Band bottom of a rhombohedral array of quantum dots with space group R3̄m

A particle in the infinite continuum has H = −∇²/(4π²) + V. The cell is spanned by two unit vectors 120° apart and a perpendicular one of length 2, with extra translations (2/3, 1/3, 1/3) and (1/3, 2/3, 2/3). With centres in fractional coordinates, V = −6 in balls of radius 0.27 centred at (0, 0, 4/15) and (0, 0, 11/15); and V = 0 elsewhere. Bound its least energy E₀.

Bounds are rounded outwards (lower ones down, upper ones up), and each term in a sum's upper bound is rounded up. Percentage widths come from the printed numbers.

The balls fill f = 6×(4π/3)×0.27³/(2×√3/2) ≈ 0.2856 of the cell. So ⟨V⟩ ≈ −1.7136, its variance is σ² ≈ 7.345, and −6 ≤ E₀ ≤ −1.71. Wave vectors are listed in the reciprocal basis, so exp(2πi G·r) is periodic for integers G = (h, j, l) with j + l − h divisible by 3, and |G|² = (4/3)[h² + hj + j² + 0.1875l²]. The ground state is periodic, and every wave but the constant has kinetic energy t = |G|² ≥ 19/12. Temple's bound fails, since 19/12 − 6 doesn't exceed ⟨V⟩. Capping all those t at 19/12 lowers H to 19/12 + V minus 19/12 times the projector on the constant. So E is a lower bound if 19/12 + V − E is positive, with harmonic mean at least 19/12. At E = −4.97 that mean is 1/(0.2856/(19/12 − 1.03) + 0.7144/(19/12 + 4.97)) ≈ 1.600.

The Fourier coefficients are V(G) = V f F S, where F = 3(sin x − x cos x)/x³ at x = 2π|G| × radius, and S is the mean of exp(−2πi G·r) over the centres. Let w sum |V(G)|² over a set of equivalent G, so that by Parseval the w total σ². Off the constant, H ≥ t − 6, so by the Schur complement any E below −53/12 with Σ w/(t − 6 − E) ≤ ⟨V⟩ − E is a lower bound. Try E = −5.14, with F and w calculated from unrounded values:

G | count | t | x | F | S | w | w/(t − 0.86) ≤
(1, 0, 1) | 6 | 19/12 | 2.13 | 0.613 | −0.105 | 0.0722 | 0.100
(0, 0, 3) | 2 | 2.25 | 2.54 | 0.486 | 0.309 | 0.1322 | 0.096
(0, 1, 2) | 6 | 7/3 | 2.59 | 0.471 | −0.978 | 3.739 | 2.538
(1, 1, 0) | 6 | 4 | 3.39 | 0.233 | 1 | 0.9591 | 0.306
(1, 0, 4) | 6 | 16/3 | 3.92 | 0.105 | 0.914 | 0.161 | 0.036
(0, 2, 1) | 6 | 67/12 | 4.01 | 0.085 | −0.105 | 0.00140 | 0.001
(1, 1, 3) | 12 | 6.25 | 4.24 | 0.041 | 0.309 | 0.00557 | 0.002
(2, 0, 2) | 6 | 19/3 | 4.27 | 0.036 | −0.978 | 0.0215 | 0.004

The remaining 2.253, or 31% of σ², has t ≥ 91/12 and adds at most 0.336. The total, 3.419, is under ⟨V⟩ − E ≥ 3.426, so E₀ ≥ −5.14, which is worse than −4.97.

In real space, cut out a ball of radius 0.317 around each dot, with a free (Neumann) wall, which can only lower the energy. These don't overlap, and H ≥ 0 between them. At E = −4.44 the radial solution sin(qr)/r has q ≈ 7.8477, no node, and u′/u ≈ −8.49 at r = 0.27. The outer solution, with decay rate 13.24 and no slope at the wall, has the lower value −8.50 there. Joined, they make a positive u with Hu ≥ Eu, so E₀ ≥ −4.44, which is better than −4.97.

Now keep all waves below t = Λ, and write [g] for a function's matrix in them. Schur's bound subtracts ([V²] − [V]²)/(Λ − 6 − E) from [V]. Capping the kinetic energy at Λ replaces [V] by [1/(Λ + V − E)]⁻¹ − Λ + E, since a positive g is at least [1/g]⁻¹. Either way, E is a lower bound if t plus that matrix has no eigenvalue below E.

waves | Λ | Ritz (upper) | Schur | capped | width/(⟨V⟩ − E₀) | time
1 | 19/12 | −1.71 | −6.10 | −4.97 | 146% | 3 ms
15 | 4 | −3.31 | −5.29 | −4.25 | 42% | 4 ms
51 | 91/12 | −3.89 | −4.17 | −4.07 | 8.1% | 6 ms
155 | 16 | −3.920 | −4.004 | −3.984 | 2.9% | 35 ms
391 | 30.25 | −3.934 | −3.964 | −3.960 | 1.2% | 0.2 s
999 | 667/12 | −3.939 | −3.951 | −3.950 | 0.49% | 2.8 s

So −3.950 ≤ E₀ ≤ −3.939. The table's percentages take ⟨V⟩ − E₀ as 2.2254. From 155 waves on, the width falls about as Λ^−1.4. The Ritz state has kinetic energy 1.4, and 89% of its weight in the balls, which fill 29%.

Second-order perturbation theory has Σw/t ≈ 0.046 + 0.059 + 1.602 + 0.240 + 0.030 + 0.0003 + 0.001 + 0.003, plus at most 0.298. Its energy, in [−4.00, −3.69], isn't placed on either side of E₀ by these bounds.

At other strengths:

V scaled by | ⟨V⟩ | capped, one wave | E₀ from 391 waves
−1 | 1.71 | 0.37 | [0.708, 0.723]
0.25 | −0.43 | −0.79 | [−0.583, −0.580]
1 | −1.71 | −4.97 | [−3.960, −3.934]
4 | −6.85 | −22.90 | [−21.36, −21.24]